Zero-point energy of singlet FSiBr with the exact kinetic energy

In singlet FSiBr, let ρ₁ and ρ₂ be the vectors from the central Si to F and Br, in units of 1.609 and 2.277 Å, and θ the angle between them. Put uᵢ = 1/|ρᵢ|, zᵢ = 1 − uᵢ and d = cos θ + 0.193. With the commonest isotopes and the centre of mass removed, in cm⁻¹,

H = −0.3427∇₁² − 0.0412∇₂² − (0.4824∇₁ + 0.3409∇₂)² + V₁ + V₂ + (0.3427u₁² + 0.0412u₂²)(61200d² + 30100d³) + W,
V₁ = 310000z₁² − 353000z₁³ + 9000000z₁⁶,
V₂ = 234000z₂² − 288000z₂³ + 10000000z₂⁶,
W = 49000z₁z₂ − 9100z₁u₁d − 6200z₂u₁d.

The potential was fitted to B3LYP/def2-TZVPP gradients near equilibrium, except for the sixth powers, which were added to keep each Vᵢ above most of its quadratic term. The rounded numbers define H. Bound the lowest of its levels E₀ ≤ E₁ ≤ … with zero angular momentum. All claims are about this model, not about experiment.

Bounds, including any figure marked "at least", are rounded outwards (lower ones down, upper ones up), and the coefficients of inequalities in the safe direction. Gaps and percentages come from the printed bounds.

Three steps lead to a solvable operator below H. The term with the sum of gradients is the central Si atom's kinetic energy, which is nonnegative and is dropped. By Sturm's theorem V₁ ≥ 253000z₁² and V₂ ≥ 192000z₂². And completing squares, 49000z₁z₂ ≥ −15500z₁² − 38800z₂², −9100z₁u₁d ≥ −12100z₁² − 5000·0.3427u₁²d² and −6200z₂u₁d ≥ −5610z₂² − 5000·0.3427u₁²d²; the bend on the other bond is lowered by the same 10000d², to match.

At zero angular momentum ψ depends only on the lengths ρᵢ and on c = cos θ, and on ρ₁ρ₂ψ each −∇ᵢ² acts as −∂²/∂ρᵢ² + uᵢ²L², with L² = −∂_c(1 − c²)∂_c. What is left therefore separates, since both bonds see the same angular operator L² + 51200d² + 30100d³. Its lowest levels λ are at least 220.98 and 662.29, as found in Legendre polynomials with the potential among high degrees replaced by its minimum.

Each bond is then a Kratzer problem k(−∂²/∂ρ² + λu²) + Dz², with levels D(1 − g/n²) for g = D/k and n = v + ½ + √(g + λ + ¼), v = 0, 1, …. For Si–F, k = 0.3427 and D = 253000 − 15500 − 12100 = 225400, so g ≈ 657718 and the lowest has n − √g ≈ 0.636382 and an energy of at least 353.32. For Si–Br, k = 0.0412 and D = 192000 − 38800 − 5610 = 147590, so g ≈ 3582280 and the lowest has n − √g ≈ 0.558442 and an energy of at least 87.05. Adding the two bonds' energies at the same λ, for quanta (v₁, v₂, angular), gives E₀ ≥ 440.37 from (0, 0, 0), E₁ ≥ 596.07 from (0, 1, 0), E₂ ≥ 609.28 from (0, 0, 1) and E₃ ≥ 751.52 from (0, 2, 0) (200 ms).

That bound on E₀ is 287 under the best upper bound below, or 39% of E₀. In the best trial state below (uncertified), the central atom's kinetic energy accounts for 169 of it, the lowered stretching curves for 55 and the cross terms for 42; the other 21 is gained by relaxing the state.

Temple's inequality needs a bound on E₁ above E₀ ≈ 727.0, and 596.07 is below it. Call the separable operator H₀. The levels of H₀ + t(H − H₀) rise with t, so a lower bound at one t holds at all larger t, and for H. If at some t a level's Ritz value is under the known bound on the next, Lehmann's method bounds that level and all lower ones from below. Starting from the separable state (0, 3, 0), with 520 functions (29 s):

t | known | Ritz value of the level beneath, at this t | new bounds
0.14 | E₆ ≥ 906.72 | 884.6 | E₅ ≥ 884.5
0.16 | E₅ ≥ 884.5 | 870.3 | E₄ ≥ 870.2
0.2 | E₄ ≥ 870.2 | 856.5 | E₃ ≥ 856.5
0.44 | E₃ ≥ 856.5 | 849.3 | E₂ ≥ 849.2
0.68 | E₂ ≥ 849.2 | 839.6 | E₁ ≥ 839.6

Now take ρ₁^735.1 exp(−734ρ₁) ρ₂^1220 exp(−1219ρ₂) (1 − cos θ)^101(1 + cos θ)^68 times a polynomial in ρ₁, ρ₂ and cos θ. All integrals are rational multiples of its norm (3.7 s). The Ritz energy ε is an upper bound, and with E₁ ≥ 839.6 and the variance σ², Temple's lower bound is ε − σ²/(839.6 − ε), provided that the denominator is positive.

degree | functions | ε | σ² | Temple's bound | gap/E₀
0 | 1 | 746.4 | 14730 | 588.3 | 22%
2 | 10 | 729 | 1860 | 711 | 2.5%
4 | 35 | 727.2 | 183.7 | 725.4 | 0.25%
6 | 84 | 727.03 | 15.10 | 726.89 | 0.019%
8 | 165 | 727.0197 | 1.095 | 727.0098 | 0.0014%
10 | 286 | 727.01926 | 0.07508 | 727.01859 | 9.2×10⁻⁵%

So 727.01859 ≤ E₀ ≤ 727.01926 for singlet FSiBr. The harmonic frequencies of this H are 841.40, 404.69 and 212.72, and half their sum, 729.405, is too high by at least 2.3. The best state has ⟨z₁⟩ = 0.00273, ⟨z₂⟩ = 0.00132 and ⟨d⟩ = −0.0012, uncertified.

Gaps and ratios use the printed bounds unless stated. Intermediate decimals and uncertified values are each rounded from full precision, but the half sum and the gain from relaxing use the printed ones. The final lower bound is the row of degree 10.